Hydrogen in a hard sphere with a tetrahedral field and a magnetic field

In atomic units and without spin, H = ½(p + A)² − 1/r + 40(x²z − y²z), with A = 4(−y, x, 0), in the continuum ball r < 1, with ψ = 0 at its wall. Enclose E, the lowest level with L_z ≡ 0 mod 2. Levels are counted within that sector.

Bounds are rounded outwards (lower ones and floors down, upper ones up). Gaps come from the printed numbers.

Split off U = 40(x²z − y²z) + 8(x² + y²), which is at least −15.4 in the ball. The rest, including 4L_z, separates, and local energies bound its first levels:
level | orbital (m) | at least | with U = −15.4
1 | 1s | 2.37 | −13.03
2 | 3d (−2) | 6.96 | −8.44
3 | 2p (0) | 8.22 | −7.18
4 | 4f (−2) | 14.89 | −0.51
5 | 3d (0) | 14.96 | −0.44
6 | 5g (−4) | 16.03 | 0.63
7 | 2s | 16.57 | 1.17
8 | 4f (0) | 22.89 | 7.49
9 | 3d (2) | 22.96 | 7.56
10 | 5g (−2) | 24.03 | 8.63
11 | 6h (−4) | 26.37 | 10.97

Try f = (1 − r)Y(0, 0), where Y(ℓ, m) are normalized spherical harmonics with Condon–Shortley signs.
  (x²z − y²z)Y(0, 0) = r³[(√210/105)Y(3, 2) + (√210/105)Y(3, −2)], and ⟨r³⟩ = 5/28.
  (x² + y²)Y(0, 0) = r²[(2/3)Y(0, 0) − (2√5/15)Y(2, 0)], and ⟨r²⟩ = 2/7.
With ⟨½p²⟩ = 5 and ⟨1/r⟩ = 5/2, E ≤ 5 − 2.5 + 32/21 ≤ 4.03, and the variance is 12.23. Temple's bound E ≥ ⟨H⟩ − variance/(ρ − ⟨H⟩) needs a floor ρ under level 2 but above ⟨H⟩, and −8.44 is too low.

To raise it, replace U by sU − 15.4(1 − s), so that every level rises with s. A floor ρ for one level then stays valid at larger s. There, each negative root of (H − ρ)v = μ(H − ρ)²v in a basis gives a floor ρ + 1/μ for one of the levels below (Lehmann). With 511 polynomials, and each s chosen beforehand from their Ritz values:
s | floor used | new floors, from level 1 | seconds, given the matrices
0.1 | 10.97 for level 11 | −11.36, −6.61, −5.52, 1.25, 1.27, 2.56, 2.90, 9.16, 9.46, 10.41 | 0.09
0.4 | 9.16 for level 8 | −6.37, −1.34, −0.41, 6.18, 6.36, 8.13, 8.56 | 0.09
0.45 | 8.13 for level 6 | −5.54, −0.50, 0.47, 6.98, 7.21 | 0.08
0.8 | 6.98 for level 4 | 0.22, 5.22, 6.70 | 0.08
0.85 | 6.70 for level 3 | 1.04, 6.02 | 0.08
With ρ = 6.02 as the floor for level 2, the single function f gives about 4.024 − 12.23/1.996, so E ≥ −2.2. Four orthogonal functions, each normalized, do better:
function | row of H | row of H² | coefficient
(1 − r)Y(0, 0) | 4.024, 2.331, −0.823, 1.359 | 28.42, 75.08, −21.11, 40.47 | 30
(1 − r)(r − 1/2)Y(0, 0) | 2.331, 19.278, −0.871, 1.798 | 75.08, 537.35, −42.08, 97.59 | −4
r²(1 − r)Y(2, 0) | −0.823, −0.871, 18.439, 0 | −21.11, −42.08, 492.54, −3.10 | 1
r³(1 − r)Y(3, −2) | 1.359, 1.798, 0, 21.202 | 40.47, 97.59, −3.10, 876.42 | −1
That mixture has ⟨H⟩ ≈ 3300.681/918 ≈ 3.596, ⟨H²⟩ ≈ 14954.12/918 ≈ 16.29 and variance 3.36, so 2.2 ≤ E ≤ 3.6.

Lehmann's lower bound is Temple's for the best mixture. Here it and Ritz's upper bound use polynomials in r, x, y and z that vanish at the wall, and Δ ≈ 4.91 is the distance to level 2.
degree | functions | Lehmann from 6.02 | Ritz | gap/Δ | seconds, given the matrices
1 | 1 | −2.2 | 4.1 | 1.3 | 0.003
2 | 3 | 1.9 | 3.7 | 0.37 | 0.003
3 | 8 | 2.2 | 3.7 | 0.31 | 0.003
4 | 16 | 3.07 | 3.53 | 0.094 | 0.003
5 | 29 | 3.467 | 3.504 | 0.0075 | 0.004
7 | 72 | 3.4924 | 3.5023 | 0.0020 | 0.009
9 | 145 | 3.50183 | 3.50200 | 3.5e-5 | 0.01
11 | 256 | 3.5019858 | 3.5019910 | 1.1e-6 | 0.04
14 | 511 | 3.501990885 | 3.501990900 | 3.1e-9 | 0.2
The first floor, −8.44, is below E itself.

The best function has ⟨x²z − y²z⟩ ≈ −0.00647 (f has 0) and ⟨x² + y²⟩ ≈ 0.150 (f has 0.190), and its largest weights are 0.9894 on Y(0, 0), 0.0063 on Y(3, −2), 0.0028 on Y(2, 0), 0.0013 on Y(3, 2) and 5.9e-5 on Y(4, −4) (uncertified).

Scaling the applied fields:
factor | steps in s | level 2's floor before | after | lower | upper
0.1 | 1 | 6.68 | 8.23 | 2.3861 | 2.3862
0.3 | 2 | 3.60 | 8.28 | 2.4826 | 2.4827
0.7 | 6 | −2.56 | 8.48 | 2.9478 | 2.9479
1 | 5 | −8.44 | 6.02 | 3.5019 | 3.5020
At factor 1.3 no bound was found.